A particle in a polyiamond of 31 triangles

·· ·· ·· ·· ▲A ·· ·· ·· ·· ·· ··
·· ▲B ▼C ▲D ▼E ▲F ·· ·· ·· ·· ··
▲G ▼H ▲I ▼J ▲K ▼L ▲M ▼N ▲O ·· ··
▼P ▲Q ▼R ▲S ▼T ▲U ▼V ▲W ▼X ▲Y ▼Z
·· ▼a ·· ▼b ·· ▼c ·· ▼d ▲e ·· ··

These equilateral triangles of side 1 are joined along their common edges. Bound the lowest eigenvalue λ₁ of the continuum −∇² with hard walls. How much must be known about the higher levels?

Bounds are rounded outwards (lower ones down, upper ones up), and the tabulated levels μ are rounded down and Ritz values up. Gaps come from the printed bounds.

The area is 31√3/4, so Faber–Krahn gives λ₁ ≥ 1.353. Along the three lattice directions, chord lengths ℓ are at most (5, 4, 4) in J; (6, 5, 3) in V; (5, 5, 3) in L and M. Each chord costs at least π²/ℓ², |∇ψ|² is 2/3 of the three squared derivatives' sum, and no triangle, listed or not, has a smaller Σ1/ℓ² than the first, so λ₁ ≥ (2π²/3)(1/25 + 1/16 + 1/16) ≥ 1.085.

Crouzeix–Raviart functions are linear on each triangle and match only at edge midpoints. Their lowest level μ obeys μu = 16u − 4s, where s sums u over the other edges of an edge's two triangles. By Collatz–Wielandt, the largest s/u for any positive u on the 36 inner edges bounds μ from below:

edge | u | s | s/u ≤
AE | 24 | 49 + 35 = 84 | 3.500
BC | 20 | 32 + 40 = 72 | 3.600
BH | 32 | 20 + 31 + 62 = 113 | 3.532
CD | 40 | 20 + 49 + 75 = 144 | 3.600
DE | 49 | 24 + 40 + 75 + 35 = 174 | 3.552
DJ | 75 | 40 + 49 + 85 + 94 = 268 | 3.574
EF | 35 | 24 + 49 + 52 = 125 | 3.572
FL | 52 | 35 + 85 + 67 = 187 | 3.597
GH | 31 | 32 + 16 + 62 = 110 | 3.549
GP | 16 | 31 + 26 = 57 | 3.563
HI | 62 | 32 + 31 + 85 + 75 = 223 | 3.597
IJ | 85 | 75 + 62 + 75 + 94 = 306 | 3.600
IR | 75 | 62 + 85 + 54 + 69 = 270 | 3.600
JK | 94 | 75 + 85 + 85 + 93 = 338 | 3.596
KL | 85 | 52 + 94 + 93 + 67 = 306 | 3.600
KT | 93 | 94 + 85 + 78 + 77 = 334 | 3.592
LM | 67 | 52 + 85 + 41 + 62 = 240 | 3.583
MN | 41 | 67 + 62 + 17 = 146 | 3.561
MV | 62 | 67 + 41 + 64 + 51 = 223 | 3.597
NO | 17 | 41 + 18 = 59 | 3.471
OX | 18 | 17 + 31 + 15 = 63 | 3.500
PQ | 26 | 16 + 54 + 23 = 93 | 3.577
QR | 54 | 75 + 26 + 23 + 69 = 193 | 3.575
Qa | 23 | 26 + 54 = 80 | 3.479
RS | 69 | 75 + 54 + 78 + 41 = 248 | 3.595
ST | 78 | 93 + 69 + 41 + 77 = 280 | 3.590
Sb | 41 | 69 + 78 = 147 | 3.586
TU | 77 | 93 + 78 + 64 + 40 = 275 | 3.572
UV | 64 | 62 + 77 + 40 + 51 = 230 | 3.594
Uc | 40 | 77 + 64 = 141 | 3.525
VW | 51 | 62 + 64 + 31 + 25 = 182 | 3.569
WX | 31 | 18 + 51 + 25 + 15 = 109 | 3.517
Wd | 25 | 51 + 31 + 7 = 89 | 3.560
XY | 15 | 18 + 31 + 5 = 54 | 3.600
YZ | 5 | 15 | 3.000
de | 7 | 25 | 3.572

So μ ≥ 16 − 4×18/5 = 8/5, from BC, CD, IJ, IR, KL and XY. Liu's bound 1/λ₁ ≤ 1/μ + (0.1893h)² allows for what such functions miss on triangles of side h. With h = 1 it gives λ₁ ≥ 1.513. From above, take a continuous piecewise linear ψ with these values on the lattice with h = 1/2, where dots lie on the wall:

                     ·
                   ·   ·
         ·   ·   ·   3   ·
       ·   6   9  10   7   ·
     ·   8  14  17  15  10   ·   ·   ·
   ·   7  14  19  20  17  11   5   2   ·
 ·   4  11  16  18  18  14   9   5   2   ·   ·   ·
   ·   5   9  11  12  11   8   5   3   1   0   ·
     ·   3   ·   5   ·   4   ·   2   ·   ·   ·
       ·   ·   ·   ·   ·   ·   ·   0   ·
         ·       ·       ·       ·   ·   ·

With Σψ² = 4586 and Σψψ′ = 11941 over neighbouring pairs, λ₁ ≤ 32(13758 − 11941)/(13758 + 11941) ≤ 2.263. On finer meshes, the same two methods give:

h | edges | μ | lower | upper | gap/upper | time
1/2 | 165 | 1.897 | 1.865 | 2.251 | 17% | 20 ms
1/4 | 702 | 1.988 | 1.979 | 2.121 | 6.7% | 30 ms
1/8 | 2892 | 2.0243 | 2.022 | 2.076 | 2.6% | 80 ms
1/16 | 11736 | 2.0386 | 2.038 | 2.060 | 1.1% | 1.0 s (also bounding λ₂ to λ₅)

The finest mesh also proves λ₂ ≥ ρ = 3.83. For a normalized trial state u of energy Λ < ρ and a field σ with div σ = −Λu, let η² = ∫|σ − ∇u|². Lehmann–Goerisch gives 1/λ₁ ≤ 1/Λ + ρη²/(Λ²(ρ − Λ)).

degree | triangles | η² | lower | upper Λ | gap/upper | time
2 | 124 | 0.0393 | 1.993 | 2.0763 | 4.0% | 20 ms
4 | 124 | 0.010 | 2.033 | 2.055 | 1.1% | 30 ms
2 | 272, graded | 0.0055 | 2.041 | 2.0536 | 0.61% | 30 ms
4 | 420, graded | 4.7×10⁻⁵ | 2.04860 | 2.04871 | 0.0054% | 0.1 s

Keep degree 4 without grading, whose lowest Ritz values are 2.055, 3.864, 5.519 and 6.284. With n states, ρ must bound level n + 1 and exceed the n-th of these.

n | source of ρ | ρ | λ₁ ≥ | gap/2.055
1 | two equal discs (Krahn–Szegő) | 2.70 | 2.013 | 2.0%
1 | h = 1/2 | 3.44 | 2.030 | 1.2%
1 | h = 1/4 | 3.70 | 2.032 | 1.1%
1 | h = 1/16 | 3.83 | 2.033 | 1.1%
2 | h = 1/16 | 5.48 | 2.038 | 0.83%
4 | h = 1/16 | 8.80 | 2.041 | 0.68%